Stability against breakup of a biexciton with hole masses 3 and 1 and electron masses 2 and 1.5 in a plane

Four point charges move in a continuous plane, with H = Σ pᵢ²/2mᵢ + Σᵢ<ⱼ qᵢqⱼ/rᵢⱼ and ħ = 1. Particles 1 to 4 have charges +1, −1, −1, +1 and masses 3, 2, 1.5, 1. E is the bottom of the spectrum, at zero total momentum. Labels such as 12 name groups of particles. Is there a bound state, and by how much?

All bounds are rounded outwards (lower ones down, upper ones up), with T and the required −V rounded up. Percentages come from the printed numbers and, except the first trial function's, are rounded down.

By the HVZ theorem the continuum starts at the lowest breakup into two fragments. A trial energy proves binding only against lower bounds on those. A fragment with no attraction counts as 0, and a pair with attraction −g/r and ν = 1/mᵢ + 1/mⱼ has −2g²/ν. Triples are bounded below by a verified local energy (Barta) or by their pairs. Upper bounds come from Gaussians or from their own breakups. Rounded outwards:
12: g = 1, ν = 5/6, energy −2.4
13: g = 1, ν = 1, energy −2
24: g = 1, ν = 1.5, energy [−1.3334, −1.3333]
34: g = 1, ν = 5/3, energy −1.2
123: [−2.5202, −2.5001], at least 4.1% below its pair 12
124: [−2.4128, −2.4032], at least 0.13% below its pair 12
134: [−2.0168, −2.0079], at least 0.39% below its pair 13
234: [−1.4554, −1.4442], at least 8.3% below its pair 24

The breakups are:
fragments | their charges | energy
12 + 34 | 0, 0 | −3.6
13 + 24 | 0, 0 | [−3.3334, −3.3333]
123 + 4 | −1, +1 | [−2.5202, −2.5001]
124 + 3 | +1, −1 | [−2.4128, −2.4032]
134 + 2 | +1, −1 | [−2.0168, −2.0079]
234 + 1 | −1, +1 | [−1.4554, −1.4442]
14 + 23 | +2, −2 | 0
The lowest is 12 + 34.

A first trial function is exp(−Σ aᵢⱼrᵢⱼ²), with a₁₂ = 2.3, a₁₃ = 0.011, a₂₄ = 0.0047, a₃₄ = 0.56 and the rest zero. Its kinetic energy is Σaν ≈ (2.3 × 5/6 + 0.011 × 1 + 0.0047 × 1.5 + 0.56 × 5/3) ≈ 2.87. Each ⟨1/r⟩ is √(2π/Ω), where Ω is the pair's resistance in a network of conductances aᵢⱼ: Ω₁₂ = 0.4342, Ω₁₃ = 63.89, Ω₁₄ = 64.61, Ω₂₃ = 64.07, Ω₂₄ = 64.78, Ω₃₄ = 1.775. The potential energy is −3.804 − 0.3136 + 0.3118 + 0.3132 − 0.3114 − 1.881 ≈ −5.69. The total, about −2.82, is 22% short of −3.6000.

Sums of such Gaussians, with every aᵢⱼ locally optimized as a random search adds terms, under a growing cap on their widths, give in ball arithmetic the upper bounds U. Margins are relative, and rounded down.
Gaussians | U | margin below −3.6000 | seconds
1 | −2.81 | −22.0% | 0.04
3 | −3.40 | −5.56% | 0.1
8 | −3.56 | −1.12% | 0.3
20 | −3.7669 | 4.63% | 0.7
60 | −3.8131 | 5.91% | 1.6
200 | −3.8191 | 6.08% | 6.6
With one Gaussian, this search didn't improve on the function above.

U first passes −3.6000 with 20 Gaussians. The system is bound, by at least 0.219. A separate splitting of H into triples gives E ≥ −4.466, so the binding energy is at most 0.866.

In the last trial state (⟨1/r⟩ is rounded so as to raise the energy, and ⟨r⟩ is uncertified):
pairs | qᵢqⱼ | ⟨1/r⟩ | ⟨r⟩ | ⟨r⟩ of the pair alone
12 | −1 | 3.8895 | 0.567 | 0.417
13 | −1 | 2.5661 | 0.884 | 0.500
14 | +1 | 1.3854 | 1.15 | –
23 | +1 | 1.4753 | 1.08 | –
24 | −1 | 1.9128 | 1.05 | 0.750
34 | −1 | 2.1304 | 0.915 | 0.833
Its potential energy is thus V ≤ −7.6381, and its kinetic energy is found to be T ≤ 2.7866/m₁ + 2.3146/m₂ + 1.3173/m₃ + 0.85489/m₄. For other masses the same state, best dilated, gives E ≤ −V²/(4T). That proves binding if it's below each breakup whose fragments don't have opposite charges, since a 1/r tail binds any that do. For example:
change | T | E ≤ | those breakups ≥ | verdict
m₁ × 0.8 | 4.0515 | −3.599 | −3.382 (12 + 34) | bound
m₁ × 1.25 | 3.6335 | −4.014 | −3.809 (12 + 34) | bound
m₂ × 0.8 | 4.1086 | −3.549 | −3.287 (12 + 34) | bound
m₂ × 1.25 | 3.5878 | −4.065 | −3.928 (12 + 34) | bound
m₃ × 0.8 | 4.0389 | −3.611 | −3.491 (12 + 34) | bound
m₃ × 1.25 | 3.6437 | −4.002 | −3.705 (12 + 34) | bound
m₄ × 0.8 | 4.0330 | −3.616 | −3.444 (12 + 34) | bound
m₄ × 1.25 | 3.6483 | −3.997 | −3.764 (12 + 34) | bound
At the original masses it's enough that −V ≥ 7.4161 > √(4 × 3.8193 × 3.6000). The repulsions add up to at most 2.861 and can only raise thresholds, so they could all be 7.7% stronger.